Bounds on the lowest ²A₁ and ⁴E levels of three electrons on charges 3/2, 1, 1, 1 and 1 (trigonal bipyramid, R = 2 bohr)

Three electrons move in the continuum around fixed point charges: X(1) and X(2) are the poles of a trigonal bipyramid with every edge R, and X(3), X(4) and X(5) go round its equator, where R = 2. In atomic units Ĥ = h₁ + h₂ + h₃ + 1/r₁₂ + 1/r₁₃ + 1/r₂₃, with h = −∇²/2 − (3/2)/r_X(1) − 1/r_X(2) − 1/r_X(3) − 1/r_X(4) − 1/r_X(5). Energies omit the Coulomb energy among the centres, 6·1/2 + 3·(3/2)/2 + (3/2)/3.266 ≈ 5.709. The point group is C3v, with X(1) at (0, 0, 1.48), X(2) at (0, 0, −1.78) and X(3) at (1.15, 0, −0.15) and the others placed by symmetry. In each of the sectors ²A₁ (totally symmetric) and ⁴E (transforming like x), the levels are E₀ ≤ E₁ ≤ …, with each multiplet counted once. Enclose E₀.

Bounds are rounded outwards (lower ones and ρ down, upper ones up). Percentage gaps come from the printed numbers.

The simplest bound unites the centres. With the hydrogen-like g_A = −∇²/2 − 5.5/r_A, h = (3/11)g_X(1) + (2/11)g_X(2) + (2/11)g_X(3) + (2/11)g_X(4) + (2/11)g_X(5), so dropping the repulsion and filling each g's shells gives at least −34.03125 for doublets (1s² 2s) and −22.6875 for quartets (1s 2s 2p). The states of h below −0.8 are counted by the eigenvalues above 1 of its Birman–Schwinger kernel. Expanding that in 1425 Sturmians, with a bound on the rest, shows that eigenvalue number 27 is at most 0.965, so there are only 26: 9×a₁ + 8×e + a₂. Gaussian orbitals |i⟩ approximate those, and 2×a₁ + 2×e more allow for correlation. Bounds on their residuals prove h ≥ Σ eᵢ|i⟩⟨i| − 0.8(1 − P), where P projects on all 32. These are the main ones used below, with their radius about the centre of charge, their mean inverse distance from each kind of centre (which shows where they sit) and their e:

orbital | √⟨r²⟩ | ⟨1/r_X(1)⟩ | ⟨1/r_X(2)⟩ | ⟨1/r_X(3)⟩ | e
1a₁ | 1.38 | 0.94 | 0.49 | 0.72 | −3.2410
2a₁ | 1.72 | 1.07 | 0.66 | 0.58 | −2.6471
1e | 1.71 | 0.50 | 0.47 | 0.76 | −2.2892
3a₁ | 2.08 | 0.59 | 1.00 | 0.54 | −1.9714
4a₁ | 2.7 | 0.45 | 0.36 | 0.45 | −1.5500
2e | 2.5 | 0.52 | 0.40 | 0.46 | −1.4775
3e | 2.5 | 0.38 | 0.41 | 0.49 | −1.4138

Without repulsion a configuration has its bare energy, the sum of its e. Bazley's projection restores part of the repulsion: by Cauchy–Schwarz, 1/r₁₂ is at least the operator that is (Q r₁₂ Q)⁻¹ on a set Q of orbital pairs and 0 elsewhere. One use of it is to split Ĥ into pairs, as half the sum of hᵢ + hⱼ + 2/rᵢⱼ. Each term is then above −5.017 (³A₁) as a triplet and −5.279 (¹A₁) as a singlet. That gives (3/4)(−5.017 − 5.279) ≥ −7.722 for doublets, which have on average 3/2 pairs of each kind, and (3/2)(−5.017) ≥ −7.526 for quartets, whose three pairs are all triplets. With the three projected repulsions kept together, a state with an electron outside P is only known to lie above the other two electrons' bound plus that electron's −0.8. That is a ceiling on the bounds, at −5.838 − 0.8 = −6.638 for doublets and −5.440 − 0.8 = −6.240 for quartets. With all pairs in Q, the sectors with the lowest bounds are:

sector | lowest configuration | bare | configurations | E₀ ≥
²A₁ | (1a₁)² 2a₁ | −3.2410 − 3.2410 − 2.6471 = −9.1291 | 1981 | −7.486
²E | (1a₁)² 1e | −3.2410 − 3.2410 − 2.2892 = −8.7712 | 3640 | −7.152
²A₂ | 1a₁ (1e)² | −3.2410 − 2.2892 − 2.2892 = −7.8194 | 1651 | ceiling
⁴E | 1a₁ 2a₁ 1e | −3.2410 − 2.6471 − 2.2892 = −8.1773 | 1650 | −6.823
⁴A₁ | 1a₁ 2a₁ 3a₁ | −3.2410 − 2.6471 − 1.9714 = −7.8595 | 835 | −6.598
⁴A₂ | 1a₁ (1e)² | −3.2410 − 2.2892 − 2.2892 = −7.8194 | 825 | −6.453

The next bare energies in ²A₁ are 1a₁ (2a₁)² at −8.5352, (1a₁)² 3a₁ at −8.4534 and (1a₁)² 4a₁ at −8.0320. The next bare energies in ⁴E are 1a₁ 1e 3a₁ at −7.5016, 1a₁ 2a₁ 2e at −7.3656 and 1a₁ 2a₁ 3e at −7.3019. With Q limited to pairs of the lowest orbitals (32 s in all), the ceiling and the first two levels' bounds are:

orbitals | ²A₁ ceiling | E₀ ≥ | E₁ ≥ | ⁴E ceiling | E₀ ≥ | E₁ ≥
2 | −6.688 | −7.860 | −7.820 | −6.331 | −7.758 | −7.502
4 | −6.675 | −7.846 | −7.566 | −6.269 | −7.064 | −6.946
5 | −6.670 | −7.546 | −7.420 | −6.257 | −6.935 | −6.883
8 | −6.657 | −7.526 | −7.108 | −6.252 | −6.866 | −6.861
13 | −6.652 | −7.513 | −7.065 | −6.247 | −6.844 | −6.419
18 | −6.649 | −7.506 | −7.053 | −6.245 | −6.840 | −6.354
26 | −6.648 | −7.503 | −7.050 | −6.244 | −6.835 | ceiling
28 | −6.641 | −7.492 | −7.039 | −6.241 | −6.830 | ceiling
32 | −6.638 | −7.486 | −7.033 | −6.240 | −6.823 | ceiling

For a normalized ψ of K symmetrized correlated Gaussians, λ = ⟨Ĥ⟩ is an upper bound and r = (Ĥ − λ)ψ is the residual. If λ < ρ ≤ E₁, then (Ĥ − E₀)(Ĥ − ρ) ≥ 0, which gives Temple's E₀ ≥ λ − ‖r‖²/(ρ − λ). Even with half its kinetic energy, h is certified to stay above −4.6. So with T the electrons' kinetic energy and any s > 0, Ĥ + c ≥ (T + s)/2 for c = 13.8 + s/2. Dividing the product by Ĥ + c discounts the residual's short wavelengths, and gives the weighted bound E₀ ≥ λ − μ(ρ + c)/(ρ − λ) for a certified μ ≥ 2⟨r|(T + s)⁻¹|r⟩. Both norms are rounded up far enough to cover the rounding of λ.

²A₁ has ρ = −7.033, s = 2 and c = 14.8:

K | λ | ‖r‖² | μ | Temple's bound | weighted bound | seconds
2 | −7.213 | 2.82 | 0.305 | −22.9 | −20.374 | 0.3
4 | −7.302 | 2.56 | 0.186 | −16.82 | −12.673 | 0.6
8 | −7.376 | 1.95 | 0.0905 | −13.07 | −9.426 | 1.6
16 | −7.409 | 1.30 | 0.0383 | −10.87 | −8.201 | 4.9
32 | −7.423 | 0.877 | 0.0160 | −9.68 | −7.742 | 16
64 | −7.4288 | 0.512 | 0.00471 | −8.73 | −7.5213 | 60
128 | −7.4304 | 0.276 | 0.00146 | −8.125 | −7.4590 | 220

In the last row ρ − λ = 0.3974, so the weighted bound subtracts 0.00146·7.767/0.3974 ≤ 0.0286.

⁴E has ρ = −6.24, s = 2 and c = 14.8:

K | λ | ‖r‖² | μ | Temple's bound | weighted bound | seconds
2 | −6.605 | 2.51 | 0.249 | −13.49 | −12.445 | 0.3
4 | −6.694 | 2.38 | 0.150 | −11.94 | −9.523 | 0.6
8 | −6.757 | 1.62 | 0.0615 | −9.90 | −7.776 | 1.6
16 | −6.780 | 1.13 | 0.0273 | −8.88 | −7.213 | 5.1
32 | −6.789 | 0.791 | 0.0119 | −8.23 | −6.975 | 16
64 | −6.7940 | 0.432 | 0.00372 | −7.574 | −6.8515 | 63
128 | −6.7952 | 0.265 | 0.00134 | −7.273 | −6.8159 | 220

In the last row ρ − λ = 0.5552, so the weighted bound subtracts 0.00134·8.56/0.5552 ≤ 0.0207.

Here are the lower bounds together. In brackets is each one's gap to the best upper bound, relative to the ionization energy (the ion's ground energy, from a separate trial function, less this level's upper bound: −5.814 + 7.430 = 1.616 for ²A₁) and the mean electron repulsion (1.303 for ⁴E).

method | ²A₁ | ⁴E
united centres | −34.032 (1646%) | −22.688 (1220%)
bare | −9.1291 (105%) | −8.1773 (106%)
pairs | −7.722 (18%) | −7.526 (56%)
Bazley, 32 orbitals | −7.486 (3.4%) | −6.823 (2.1%)
Temple | −8.125 (43%) | −7.273 (37%)
weighted | −7.4590 (1.8%) | −6.8159 (1.6%)
E₀ ∈ | [−7.4590, −7.4304] | [−6.8159, −6.7952]

⁴E − ²A₁ is in [0.6145, 0.6638], and the first row whose bound on ⁴E proves that order is "Bazley, 32 orbitals". Adding at least 5.709 for the centres puts ²A₁ above −1.750, at least 0.375 above separated centres with one 1s electron on a charge 3/2, one 1s electron on a charge 1 and one 1s electron on another charge 1 (−9/8 − 1/2 − 1/2 = −2.125). Adding at least 5.709 for the centres puts ⁴E above −1.107, at least 1.018 above separated centres with one 1s electron on a charge 3/2, one 1s electron on a charge 1 and one 1s electron on another charge 1. The lowest doublet is ²A₁, as the same methods give ²E ≥ −7.152 and at least −6.638 in every other sector. The lowest quartet is ⁴E, as the same methods give ⁴A₁ ≥ −6.598 and ⁴A₂ ≥ −6.453. The last trial functions have these means, which are not bounds (Σ runs over the electrons or their pairs, and equivalent centres are averaged):

state | kinetic energy | r₁₂ | Σ1/rᵢⱼ | Σ1/r_X(1) | Σ1/r_X(2) | Σ1/r_X(3)
²A₁ | 2.538 | 2.37 | 1.539 | 2.600 | 1.781 | 1.942
⁴E | 2.967 | 2.59 | 1.303 | 2.404 | 1.644 | 1.939